Weighted clusters for the spin-1 bilinear-biquadratic model on the pendant-spin honeycomb lattice, J = (1, 1), b = 1.5

Spins 1 sit on the infinite honeycomb lattice with one extra site hanging from every site. Its 2D cell has four sites (A1, A2, B1, B2), and A2(−1,0) is A2 shifted by (−1,0) cells. Each cell's five bonds form two symmetry classes:
class 1, J₁ = 1: A1–A2, A1–A2(−1,0), A1–A2(0,−1) (making a connected net)
class 2, J₂ = 1: A1–B2, A2–B1 (to the pendant sites, making dimers)
H = Σ J [Sᵢ·Sⱼ + b (Sᵢ·Sⱼ)²] counts each bond once, with b = 1.5 and ħ = 1. Bound the ground-state energy per site, e.

Bounds are rounded outwards (lower ones down, upper ones up), and a tiny safety margin can shift even round values. Unless stated otherwise, gaps and percentages come from the printed numbers.

Let c₁, c₂ be the means of ⟨S·S⟩ over each class and q₁, q₂ those of ⟨(S·S)²⟩ over each class. Then e = 0.75 c₁ + 0.5 c₂ + 1.125 q₁ + 0.75 q₂. One bond has S·S = −2, −1, 1 at total spin 0, 1, 2, with levels 4, 0.5, 2.5. Term by term, e ≥ (5/4) × 0.5 = 0.6250.

Any state bounds e from above. These repeat a unit along the given cell vectors, perhaps with commuting or disjoint gates on top, so that interval arithmetic can evaluate them on the infinite lattice.
optimized unit | repeated by | e ≤
four unentangled spins | (1,0) (0,1) | 1.875 + 10⁻⁶
two 10-site clusters | (2,−5) (1,0) | 1.4292
two 10-site clusters joined by four 3-site gates | (2,−3) (1,1) | 1.3862

For Anderson's cluster bound, spread one cell's total couplings, 3 for c₁, 2 for c₂, 4.5 for q₁ and 3 for q₂, over the matching terms in a cluster, to make an operator W. Averaged over its symmetry copies, ⟨W⟩ = 4e in the ground state, so e ≥ λ/4 for its lowest eigenvalue λ. The weights can be tuned, and other terms added with weights that cancel over equivalent places, since neither changes that average. These are six of 21 clusters tried with tuned weights, each the best trade-off of bound and simplicity in its size range, except V, picked as a weaker contrast:
I, A1 with three of its four neighbours: A1, B2, A2(−1,0), A2(0,−1)
II, A1 with its four neighbours: A1, B2, A2, A2(−1,0), A2(0,−1)
III, A1 with its four neighbours and two further sites: A1, A2, B2, A2(−1,0), A2(0,−1), B1(−1,0), B1(0,−1)
IV, A1 with its four neighbours and three further sites: A1, B2, A2, A2(−1,0), A2(0,−1), B1, B1(−1,0), B1(0,−1)
V, a class-1 bond with its six neighbours: A1, A2, B1, B2, A1(1,0), A1(0,1), A2(−1,0), A2(0,−1)
VI, A1 with its four neighbours and five further sites: A1, A2, B2, A2(−1,0), A2(0,−1), B1, B1(−1,0), B1(0,−1), A1(−1,0), A1(0,−1)

The table has certified lower bounds on e, with the number of free weights in brackets. The gap is from a row's best bound to the best trial state's energy, relative to 1.1138, that state's depth below the infinite-temperature energy 2.5.
cluster | sites | bonds by class | equal weights | tuned weights | added pair terms | added four-site terms | gap | seconds
I | 4 | 2+1 | 1.0325 | none free | none free | none free | 32% | <0.1
II | 5 | 3+1 | 1.1249 | none free | none free | none free | 23% | <0.1
III | 7 | 3+3 | 1.1510 | 1.2056 (4) | 1.2552 (12) | 1.2571 (29) | 12% | 0.8
IV | 8 | 3+4 | 1.1627 | 1.2293 (2) | 1.2604 (4) | none free | 11% | 0.6
V | 8 | 5+2 | 1.1481 | 1.2121 (2) | 1.2710 (6) | 1.2728 (11) | 10% | 0.6
VI | 10 | 5+4 | 1.0809 | 1.2400 (8) | 1.2809 (32) | not run | 9.5% | 33
On VI, tuned weights close 52% of the gap from 1.0809 and added pair terms 13%.

Number the sites of VI from 1 to 10. Each row's terms share its weight evenly.
for | terms | equal weight | mean in a ground state of that W | tuned weight
c₁ | 1–2 | 0.6 | −0.679 | 0.9
c₁ | 1–4, 1–5 | 1.2 | −0.214 | 2
c₁ | 4–9, 5–10 | 1.2 | −0.934 | 0.1
c₂ | 1–3 | 0.5 | −0.706 | 1.2
c₂ | 2–6 | 0.5 | −0.867 | 0.3
c₂ | 4–7, 5–8 | 1 | −0.917 | 0.5
q₁ | 1–2 | 0.9 | 1.030 | 1.3
q₁ | 1–4, 1–5 | 1.8 | 1.135 | 2.8
q₁ | 4–9, 5–10 | 1.8 | 1.005 | 0.4
q₂ | 1–3 | 0.75 | 1.023 | 1.5
q₂ | 2–6 | 0.75 | 1.009 | 0.4
q₂ | 4–7, 5–8 | 1.5 | 1.007 | 1.1
Equal weights let c₁ be −0.934 on 4–9 but −0.214 on the equivalent 1–4. Tuning gives these two terms the weights 0.050 and 1.0, and both means become −0.432 in a mixture of the tuned W's lowest states. For total Sᶻ = 0, 1, 2, 3, 4, W's lowest levels are 4.9578, 4.9578, 4.9885, 4.9885, 5.0481, and no other sector goes below the least of them. With these rounded weights, interval Cholesky factorization proves W ≥ 4.9577, so e ≥ 1.2394. The table's 1.2400 comes from a separate certificate, with the weights tuned to seven decimals.

That optimum still tells apart operators that the lattice makes equivalent. Added terms equalize the sets (a), (b) and (c) in turn, each the best of up to four tried, using eleven of the 24 further free weights.
set | added terms | mean just before its turn | weight
(a) | S·S on 1–6 | −0.004 | 0.21
(a) | S·S on 1–7, 1–8 | 0.004 | 0.43
(a) | S·S on 2–3 | −0.297 | −0.22
(a) | S·S on 3–4, 3–5 | −0.228 | −0.39
(a) | S·S on 7–9, 8–10 | −0.699 | −0.03
(b) | (S·S)² on 1–6 | 1.406 | 0.18
(b) | (S·S)² on 1–7, 1–8 | 1.394 | 0.31
(b) | (S·S)² on 2–3 | 1.164 | −0.16
(b) | (S·S)² on 3–4, 3–5 | 1.223 | −0.31
(b) | (S·S)² on 7–9, 8–10 | 1.027 | −0.02
(c) | S·S on 1–9, 1–10 | 0.037 | 0.14
(c) | S·S on 2–4, 2–5 | −0.157 | −0.1
(c) | S·S on 4–5 | −0.094 | −0.04
(c) | S·S on 9–10 | −0.789 | 0
The twelve earlier weights are now 0.9, 1.92, 0.18, 1.76, 0.02, 0.22, 1.32, 2.96, 0.22, 2.32, 0.19, 0.49. With this rounding, W ≥ 5.1161, so e ≥ 1.2790, a gain of 0.0396. With unrounded weights, the three steps bring 53%, 38% and 9% of the gain. The table's 1.2809 comes from a separate certificate, with all 32 free weights tuned to seven decimals.

The best lower bound is the table's entry for VI with added pair terms, whose certificate isn't printed. So 1.2809 ≤ e ≤ 1.3862, which is 0.4888 to 0.5941 below the unentangled state's 1.875. Diagonalizing 12 sites with periods (1,1) (1,−2) gives an uncertified 1.3206.
uncertified mean | optimum of cluster VI | best trial state | difference × coefficient in e
c₁ | −0.3987 | −0.2526 | 0.1096
c₂ | −0.7456 | −0.8176 | −0.0360
q₁ | 1.0591 | 1.0918 | 0.0368
q₂ | 1.0150 | 1.0082 | −0.0051
The last column adds up to 0.1053, which is cluster VI's gap.

Retuning cluster IV, without added terms, at other values of b gives these bounds, beside its uncertified means:
b | e ≥ | c₁ | c₂ | q₁ | q₂
0 | −1.5884 | −1.16 | −1.44 | 2.17 | 2.58
0.5 | −0.2161 | −0.92 | −1.07 | 1.68 | 1.51
1 | 0.5714 | −0.54 | −0.83 | 1.15 | 1.05
2 | 1.8693 | −0.39 | −0.77 | 1.02 | 1.01
2.5 | 2.5030 | −0.37 | −0.76 | 1.01 | 1.01
3.5 | 3.7626 | −0.35 | −0.74 | 1.01 | 1.00
Used as a trial state at another b, the original ground state has energy e + (0.75 q₁ + 0.5 q₂)(b − 1.5), which can't be below that row's bound. Since e ≤ 1.3862, b = 0.5 gives 0.75 q₁ + 0.5 q₂ ≤ (−0.2161 − 1.3862)/(−1) ≤ 1.603.